Testing a local energy with a kink for a cubic-plus-quartic potential on the line

(a) A particle on the line has H = −d²/dx² + V with V = x⁴/2 + |x|³/2 (ħ²/2m = 1). E₀ is its lowest energy. It is claimed that ξ = exp(|x| − 13x²/12) has Hξ/ξ ≥ C = 7/6 for x ≠ 0, and hence that E₀ ≥ C. Check the argument and its conclusion.
(b) As in (a), with V = x⁴/2 + |x|³, ξ = exp(|x| − 19x²/16) and C = 11/8.
(c) As in (a), with V = x⁴/2 + 9|x|³, ξ = exp(|x| − 25x²/12) and C = 19/6.

Bounds are rounded outwards (lower ones down, upper ones up). Gaps and percentages come from the rounded numbers as printed.

(a) The ground state has no node, so work among even states. By symmetry all formulas are written for x > 0.

With W = −ξ′/ξ = 13x/6 − 1 and U = V + W′ − W²,
  W′ = 13/6 and W² = 169x²/36 − 13x/3 + 1
  U = x⁴/2 + x³/2 − 169x²/36 + 13x/3 + 7/6
  U − 7/6 = x⁴/2 + x³/2 − 169x²/36 + 13x/3 = (1/2)x²(x − 3/2)² + 2x(x − 419/288)² + 4151x/41472 ≥ 0
so the premise is right. But W jumps from 1 to −1 at the origin, which adds −2δ(x) to U. The argument proves only H + 2δ(x) ≥ 7/6.

The state ψ = e^(−a²x²/2) has ⟨xⁿ⁺²⟩/⟨xⁿ⟩ = (n + 1)/(2a²) and ⟨x⟩ = 1/(√π·a), and kinetic energy a²/2. So ⟨H⟩ = a²/2 + 3/(8a⁴) + 1/(2√π·a³), which has a minimum near a = 1.16, and a = 6/5 gives E₀ ≤ 18/25 + 625/3456 + 125/(432√π) < 1.065. That is less than C, so the conclusion is false.

A valid lower bound. For real W(x), integrating ‖ψ′ + Wψ‖² by parts gives H = A†A + U, with A = d/dx + W and U = V + W′ − W² (W(0) = 0 leaves no boundary term). As A†A ≥ 0, E₀ ≥ inf U, and a number lies under U if the difference can be written with no negative term. With W = bx² + ax, U = (1/2 − b²)x⁴ + (1/2 − 2ab)x³ − a²x² + 2bx + a, and inf U is largest near a = 0.963 and b = 0.287. For W = 13x²/40 + 19x/20,
  W′ = 13x/20 + 19/20 and W² = 169x⁴/1600 + 247x³/400 + 361x²/400
  U = 631x⁴/1600 − 47x³/400 − 361x²/400 + 13x/20 + 19/20
  U − 19/20 = x(x − 1)²(631x/1600 + 13/20) + 17x³/800 + x²/320 ≥ 0
so E₀ ≥ 19/20 = 0.95.

So 0.950 ≤ E₀ ≤ 1.065, a gap of 11% of the zero-point energy. Numerically (uncertified) E₀ ≈ 1.0469. On the same scale the lower bound misses it by 9.3%, and the upper by 1.7%. C ≈ 1.1667 lies above the numerical E₀ by 11% of that scale.

(b) With W = −ξ′/ξ = 19x/8 − 1 and U = V + W′ − W²,
  W′ = 19/8 and W² = 361x²/64 − 19x/4 + 1
  U = x⁴/2 + x³ − 361x²/64 + 19x/4 + 11/8
  U − 11/8 = x⁴/2 + x³ − 361x²/64 + 19x/4 = x(x − 3/2)²(x/2 + 3/2) + x(x − 145/128)² + 1503x/16384 ≥ 0
so the premise is right. But W jumps from 1 to −1 at the origin, which adds −2δ(x) to U. The argument proves only H + 2δ(x) ≥ 11/8.

The state ψ = e^(−a²x²/2) has ⟨xⁿ⁺²⟩/⟨xⁿ⟩ = (n + 1)/(2a²) and ⟨x⟩ = 1/(√π·a), and kinetic energy a²/2. So ⟨H⟩ = a²/2 + 3/(8a⁴) + 1/(√π·a³), which has a minimum near a = 1.24, and a = 5/4 gives E₀ ≤ 25/32 + 96/625 + 64/(125√π) < 1.224. That is less than C, so the conclusion is false.

A valid lower bound. With W = bx² + ax, U = (1/2 − b²)x⁴ + (1 − 2ab)x³ − a²x² + 2bx + a, and inf U is largest near a = 1.13 and b = 0.328. For W = 3x²/10 + 17x/15,
  W′ = 3x/5 + 17/15 and W² = 9x⁴/100 + 17x³/25 + 289x²/225
  U = 41x⁴/100 + 8x³/25 − 289x²/225 + 3x/5 + 17/15
  U − 449/405 = (x − 5/6)²(41x²/100 + 301x/300 + 47/3600) + (9/100)(x − 5/12)² ≥ 0
so E₀ ≥ 449/405 > 1.108.

So 1.108 ≤ E₀ ≤ 1.224, a gap of 9.6% of the zero-point energy. Numerically (uncertified) E₀ ≈ 1.2107. On the same scale the lower bound misses it by 8.5%, and the upper by 1.1%. C = 1.375 lies above the numerical E₀ by 14% of that scale.

(c) With W = −ξ′/ξ = 25x/6 − 1 and U = V + W′ − W²,
  W′ = 25/6 and W² = 625x²/36 − 25x/3 + 1
  U = x⁴/2 + 9x³ − 625x²/36 + 25x/3 + 19/6
  U − 19/6 = x⁴/2 + 9x³ − 625x²/36 + 25x/3 = (1/2)x²(x − 1)² + 10x(x − 9/10)² + 5x²/36 + 7x/30 ≥ 0
so the premise is right. But W jumps from 1 to −1 at the origin, which adds −2δ(x) to U. The argument proves only H + 2δ(x) ≥ 19/6.

The state ψ = e^(−a²x²/2) has ⟨xⁿ⁺²⟩/⟨xⁿ⟩ = (n + 1)/(2a²) and ⟨x⟩ = 1/(√π·a), and kinetic energy a²/2. So ⟨H⟩ = a²/2 + 3/(8a⁴) + 9/(√π·a³), which has a minimum near a = 1.74, and a = 5/3 gives E₀ ≤ 25/18 + 243/5000 + 243/(125√π) < 2.535. That is less than C, so the conclusion is false.

A valid lower bound. With W = bx² + ax, U = (1/2 − b²)x⁴ + (9 − 2ab)x³ − a²x² + 2bx + a, and inf U is largest near a = 2.38 and b = 0.708. For W = 11x²/16 + 19x/8,
  W′ = 11x/8 + 19/8 and W² = 121x⁴/256 + 209x³/64 + 361x²/64
  U = 7x⁴/256 + 367x³/64 − 361x²/64 + 11x/8 + 19/8
  U − 59/25 = (x − 1/2)²(7x²/256 + 287x/50 + 3/50) + 139x³/6400 + 833x²/25600 ≥ 0
so E₀ ≥ 59/25 = 2.36.

So 2.360 ≤ E₀ ≤ 2.535, a gap of 7.0% of the zero-point energy. Numerically (uncertified) E₀ ≈ 2.5034. On the same scale the lower bound misses it by 5.7%, and the upper by 1.3%. C ≈ 3.1667 lies above the numerical E₀ by 26% of that scale.